Concavity in a coupling for the Bose–Hubbard model on an open chain of three sites

The bonds ⟨ij⟩ are 1–2, 2–3. N bosons have H = −Σ t(bᵢ†bⱼ + bⱼ†bᵢ) + Σ U nᵢ(nᵢ − 1)/2. Bound the lowest eigenvalue E(U) over the whole range given, and at its midpoint the ground-state mean O of dH/dU, which is Σ nᵢ(nᵢ − 1)/2.
  (a) N = 2; t = 1; −3 ≤ U ≤ −1
  (b) N = 2; t = 3; −4 ≤ U ≤ 0
  (c) N = 2; t = 2; −1 ≤ U ≤ 3
  (d) N = 2; t = 3; −2 ≤ U ≤ 4

Bounds are rounded outwards (lower ones down, upper ones up). Percentages come from the rounded numbers as printed.

(a) Use the symmetric wavefunction ψ of the N positions, labelled by the sites' occupations. A hop from a site with n bosons then carries a factor n. No off-diagonal element is positive, so by Perron–Frobenius some ground state is nonnegative and has every symmetry. Up to the site permutation (1 3), the amplitudes (with their weights) are ψ₁ on 200 (2), ψ₂ on 110 (4), ψ₃ on 101 (2), ψ₄ on 020 (1). The weight w counts the configurations that share an amplitude, times N!/Π nᵢ!. H is symmetric for the squared norm Σ wψ², and ⟨H⟩ = Σ wψ(Hψ)/Σ wψ². On the amplitudes, H acts as
  (Hψ)₁ = Uψ₁ − 2ψ₂
  (Hψ)₂ = −ψ₁ − ψ₃ − ψ₄
  (Hψ)₃ = −2ψ₂
  (Hψ)₄ = −4ψ₂ + Uψ₄

For any positive ψ, the lowest level is a weighted average of the entry-by-entry ratios Hψ/ψ, as the overlap of ψ with that nonnegative ground state shows. So the least ratio is a lower bound (Barta). Barta's bound at the two ends:
  at U = −3, ψ = (8, 6, 3, 16) gives Hψ = (−36, −27, −12, −72) and E ≥ −9/2 = −4.5
  at U = −1, ψ = (30, 34, 21, 60) gives Hψ = (−98, −111, −68, −196) and E ≥ −49/15 ≥ −3.27
A minimum of linear functions is concave, so in between E lies above the chord through these bounds: E ≥ −2.655 + 0.615U.

The trial state (7, 6, 3, 13) gives
  E ≤ [−168 − 552 − 72 − 312 + (98 + 169)U]/(98 + 144 + 18 + 169) = (−1104 + 267U)/429,
so −3.885 ≤ E(−2) ≤ −3.81. The midpoint's ground state is a trial state at both ends, so E(midpoint ± s) ≤ E(midpoint) ± sO. Thus (−3.27 + 3.81) ≤ O ≤ (−3.81 + 4.5), or 0.540 ≤ O ≤ 0.690. Numerically (uncertified) E(−2) ≈ −3.820 and O ≈ 0.614, so the range is 24% of |O|.

(b) Now
  (Hψ)₁ = Uψ₁ − 6ψ₂
  (Hψ)₂ = −3ψ₁ − 3ψ₃ − 3ψ₄
  (Hψ)₃ = −6ψ₂
  (Hψ)₄ = −12ψ₂ + Uψ₄

Barta's bound at the two ends:
  at U = −4, ψ = (28, 29, 17, 55) gives Hψ = (−286, −300, −174, −568) and E ≥ −300/29 ≥ −10.35
  at U = 0, ψ = (29, 41, 29, 58) gives Hψ = (−246, −348, −246, −492) and E ≥ −348/41 ≥ −8.49
The chord gives E ≥ −8.49 + 0.465U.

The trial state (5, 6, 4, 10) gives
  E ≤ [−360 − 1368 − 288 − 720 + (50 + 100)U]/(50 + 144 + 32 + 100) = (−2736 + 150U)/326,
so −9.420 ≤ E(−2) ≤ −9.31. The ends then give (−8.49 + 9.31)/2 ≤ O ≤ (−9.31 + 10.35)/2, or 0.410 ≤ O ≤ 0.520. Numerically E(−2) ≈ −9.315 and O ≈ 0.455, so the range is 24% of |O|.

(c) Now
  (Hψ)₁ = Uψ₁ − 4ψ₂
  (Hψ)₂ = −2ψ₁ − 2ψ₃ − 2ψ₄
  (Hψ)₃ = −4ψ₂
  (Hψ)₄ = −8ψ₂ + Uψ₄

Barta's bound at the two ends:
  at U = −1, ψ = (26, 33, 22, 52) gives Hψ = (−158, −200, −132, −316) and E ≥ −79/13 ≥ −6.08
  at U = 3, ψ = (16, 31, 26, 32) gives Hψ = (−76, −148, −124, −152) and E ≥ −148/31 ≥ −4.78
The chord gives E ≥ −5.755 + 0.325U.

The trial state (5, 8, 6, 10) gives
  E ≤ [−320 − 1344 − 384 − 640 + (50 + 100)U]/(50 + 256 + 72 + 100) = (−2688 + 150U)/478,
so −5.430 ≤ E(1) ≤ −5.3. The ends then give (−4.78 + 5.3)/2 ≤ O ≤ (−5.3 + 6.08)/2, or 0.260 ≤ O ≤ 0.390. Numerically E(1) ≈ −5.310 and O ≈ 0.320, so the range is 41% of |O|.

(d) Now
  (Hψ)₁ = Uψ₁ − 6ψ₂
  (Hψ)₂ = −3ψ₁ − 3ψ₃ − 3ψ₄
  (Hψ)₃ = −6ψ₂
  (Hψ)₄ = −12ψ₂ + Uψ₄

Barta's bound at the two ends:
  at U = −2, ψ = (23, 28, 18, 46) gives Hψ = (−214, −261, −168, −428) and E ≥ −28/3 ≥ −9.34
  at U = 4, ψ = (25, 47, 39, 50) gives Hψ = (−182, −342, −282, −364) and E ≥ −7.28
The chord gives E ≥ −8.654 + 0.343U, with its left end kept and its slope rounded down.

The trial state (7, 11, 8, 14) gives
  E ≤ [−924 − 3828 − 1056 − 1848 + (98 + 196)U]/(98 + 484 + 128 + 196) = (−7656 + 294U)/906,
so −8.311 ≤ E(1) ≤ −8.12. The ends then give (−7.28 + 8.12)/3 ≤ O ≤ (−8.12 + 9.34)/3, or 0.280 ≤ O ≤ 0.407. Numerically E(1) ≈ −8.129 and O ≈ 0.337, so the range is 38% of |O|.